Four particles with a power-law potential in two dimensions: the lowest level of each permutation symmetry

Four particles of equal mass move in the two-dimensional continuum at zero total momentum, with H = Σpᵢ²/2m + Σv(rᵢⱼ) over 6 pairs and v(r) = r³. Units are ħ = m = 1. Functions of their positions are sorted by Young diagrams, from the symmetric [4] to the antisymmetric [1,1,1,1]. Bound the bottom E of the spectrum for each diagram. Which orderings follow?

Bounds and ranges are rounded outwards (lower ends down, upper ends up). Gaps come from the printed numbers.

Pairs. At zero total momentum H is the sum over pairs of ap² + v with a = 2/4 (Hall–Post), so an even pair is above that operator's lowest even level, and an odd pair above its lowest odd one. These are at least 1.443 and 3.160. On average, even pairs outnumber odd ones by the diagram's content, Σ(column − row).
Stars. H is also half the sum, over each choice of a central particle, of the others moving independently around it in ap² + v with a = 1/3 (Lévy-Leblond). They must fill its levels as if each column of the diagram were one kind of fermion. Let Fₙ be the sum of the lowest n states; labels such as 1p count the levels within a partial wave. A column of length n then contributes [(4 − n)Fₙ + nFₙ₋₁]/2. The lowest states are at or above 1.131 (1s) and 2.477 (1p ×2).
diagram | content | even, odd pairs | pairs: E ≥
[4] | 6 | 6, 0 | 8.65
[3,1] | 2 | 4, 2 | 12.09
[2,2] | 0 | 3, 3 | 13.80
[2,1,1] | −2 | 2, 4 | 15.52
[1,1,1,1] | −6 | 0, 6 | 18.96
Stars beat pairs for none of these; for [1,1,1,1] they give 2 F₃ ≥ 12.17.

Upper bounds come from one determinant for each column, a product that has exactly that symmetry because the columns fill nested sets of oscillator orbitals, the lowest being exp(−r²/2s), filled in the order x, y, xx, xy, …. With Q quanta, their internal kinetic energy is (Q + 3)/2s, and their potential energy is a sum of Talmi integrals Iₖ, the means of v in the densities r²ᵏ exp(−r²/2s). As v is convex in r², any tangent α + λr² lies below it, and that solvable problem bounds E from the same side (envelope theory). The gap to the best lower bound is relative to the trial state's kinetic energy.
diagram | Q | ⟨V⟩ | s | E ≤ | envelope: E ≥ | gap
[4] | 0 | 6I₀ | 0.288 | 8.70 | 7.75 | 0.96%
[3,1] | 1 | 4I₀ + 2I₁ | 0.274 | 12.16 | 10.95 | 0.96%
[2,2] | 2 | (11/4)I₀ + (5/2)I₁ + (3/4)I₂ | 0.265 | 15.74 | 14.32 | 15%
[2,1,1] | 2 | 2I₀ + 4I₁ | 0.267 | 15.59 | 14.32 | 0.75%
[1,1,1,1] | 4 | (25/4)I₁ − (5/2)I₂ + (9/4)I₃ | 0.252 | 23.15 | 21.44 | 12%

What follows. The bounds order 9 of the 10 pairs of diagrams, through chains of these steps: [4] is below [3,1]; [3,1] is below [2,2] and [2,1,1]; [2,2] and [2,1,1] are below [1,1,1,1]. The step from [4] to [3,1] costs between 3.39 and 3.51.